Where are the electrons of W²⁶⁺?

W²⁶⁺ (cadmium-like tungsten) has 48 electrons and a fixed nucleus, with H = Σᵢ(−½∇ᵢ² − 74/rᵢ) + W (continuum, nonrelativistic, atomic units), where W sums 1/rᵢⱼ over 1128 pairs. Let n count the electrons within R of the nucleus. Bound ⟨n⟩ in an exact ground state, of energy E, for R = 0.027, 0.096, 0.28 and 0.74 bohr.

Bounds are rounded outwards (lower ones down, upper ones up). The gap and percentages come from the printed numbers.

The Hartree–Fock determinant [Kr] 4d¹⁰ 4f² ³H gives E ≤ −14985. So for any number t, a lower bound L on H + tn gives, in the ground state, t⟨n⟩ ≥ L − E ≥ L + 14985. Smearing the 48 electrons to Gaussians of width s lowers their repulsion, and their difference from a screening charge (charges q shaped like exp(−r²/a²)) has a positive Coulomb energy. Dropping that square gives Onsager's inequality W ≥ Σᵢu(rᵢ) − D, with u(r) = maxₛ[Σq erf(r/√(a² + s²))/r − 1/(√(2π)s)] and D = ΣΣqq′/√(π(a² + a′²)). That leaves independent electrons, whose lowest levels we add up. At t = 0, (q, a) = (1.7, 0.02), (5.6, 0.056), (15.7, 0.14), (24.8, 0.38) gives D ≤ 4298.59 (the unrounded sum of self-energies near 57.6, 223, 702, 646 and cross terms near 181, 213, 125, 658, 408, 1085). At a few radii, with one term for each Gaussian and the smeared electron's self-energy last, adding the terms as rounded:

r | best s | u(r) | screened charge 74 − ru
0.01 | 0.014 | 74 + 108 + 126 + 74 − 28 = 354 | 70.5
0.02 | 0.016 | 62 + 104 + 125 + 74 − 25 = 340 | 67.2
0.05 | 0.025 | 33.1 + 84.1 + 119.6 + 73.1 − 16.0 = 293.9 | 59.3
0.1 | 0.039 | 17.0 + 53.9 + 105.1 + 71.6 − 10.2 = 237.4 | 50.3
0.2 | 0.067 | 8.5 + 28.0 + 73.1 + 66.5 − 6.0 = 170.1 | 40.0
0.5 | 0.16 | 3.40 + 11.20 + 31.37 + 45.32 − 2.49 = 88.80 | 29.6
1 | 0.39 | 1.70 + 5.60 + 15.69 + 24.57 − 1.02 = 46.54 | 27.5

Lower bounds on the filled levels of −½∇² − 74/r + u are 1s² −2399.63, 2s² −426.38, 2p⁶ −411.54, 3s² −124.26, 3p⁶ −117.18, 3d¹⁰ −103.64, 4s² −48.68, 4p⁶ −45.57, 4d¹⁰ −39.83, 4f² −32.42, so E ≥ −10943.18 − 4298.59 ≥ −15242. That gap, 257 or 1.7% of the upper bound's size, gets divided by t, so t can't be small, while a large t distorts the atom.

The term tn is a barrier of radius R for t > 0, which bounds the count from below, and a well for t < 0, which bounds it from above. The screening is refitted each time. The table has the best t tried from a round series, and, if that gives information, a smaller and a larger one.

R | t | L | count
0.027 | 500 | −14297 | ≥ 1.3
0.027 | 1000 | −13438 | ≥ 1.5
0.027 | 2000 | −12015 | ≥ 1.4
0.027 | −500 | −16279 | ≤ 2.6
0.027 | −1000 | −17420 | ≤ 2.5
0.027 | −2000 | −20136 | ≤ 2.6
0.096 | 100 | −14269 | ≥ 7.1
0.096 | 200 | −13382 | ≥ 8.0
0.096 | 500 | −11403 | ≥ 7.1
0.096 | −100 | −16310 | ≤ 13.3
0.096 | −200 | −17491 | ≤ 12.6
0.096 | −500 | −21837 | ≤ 13.8
0.28 | 30 | −14416 | ≥ 18.9
0.28 | 70 | −13383 | ≥ 22.8
0.28 | 150 | −11891 | ≥ 20.6
0.28 | −20 | −15816 | ≤ 41.6
0.28 | −50 | −16725 | ≤ 34.8
0.28 | −100 | −18549 | ≤ 35.7
0.74 | 15 | −14548 | ≥ 29.1
0.74 | 30 | −13918 | ≥ 35.5
0.74 | 70 | −12668 | ≥ 33.1
0.74 | −700 | −48806 | ≤ 48.4 (no information)

For the barrier of height 70 and radius 0.28, (q, a) = (1.7, 0.02), (6.2, 0.059), (12.8, 0.15), (27.1, 0.43) gives D ≤ 3760.46 and, per electron, the lower bounds 1s² −2355.58, 2s² −377.51, 2p⁶ −363.72, 3s² −86.60, 3p⁶ −78.08, 3d¹⁰ −60.97, 4s² −42.46, 4p⁶ −39.45, 4d¹⁰ −34.06, 4f² −29.93, so H + tn ≥ −9621.96 − 3760.46 ≥ −13383. Hence ⟨n⟩ ≥ (−13383 + 14985)/70 ≥ 22.8. Keeping the screening of t = 0 would give only 22.2.

For the well of depth 50 and radius 0.28, (q, a) = (1.7, 0.02), (5.9, 0.055), (24.3, 0.17), (16, 0.35) gives D ≤ 4874.48 and, per electron, the lower bounds 1s² −2429.48, 2s² −458.29, 2p⁶ −443.11, 3s² −153.27, 3p⁶ −146.95, 3d¹⁰ −134.92, 4s² −49.40, 4p⁶ −46.42, 4f¹² −41.76, so H + tn ≥ −11850.08 − 4874.48 ≥ −16725. Hence ⟨n⟩ ≤ (−16725 + 14985)/(−50) ≤ 34.8. Keeping the screening of t = 0 would give only 35.7.

Taking the best rows, and that the count lies between 0 and 48:

R | subshells with ⟨r⟩ < R | determinant's count | certified count | enclosed charge 74 − ⟨n⟩
0.027 | 1s | 2.0 | 1.5 to 2.5 | 71.5 to 72.5
0.096 | 1s 2s 2p | 10.0 | 8.0 to 12.6 | 61.4 to 66.0
0.28 | 1s 2s 2p 3s 3p 3d | 27.9 | 22.8 to 34.8 | 39.2 to 51.2
0.74 | 1s 2s 2p 3s 3p 3d 4s 4p 4d 4f | 47.0 | 35.5 to 48.0 | 26.0 to 38.5

The intervals span 50%, 46%, 43% and 27% of the determinant's counts. On average at most 12.5 electrons lie beyond 0.74 bohr.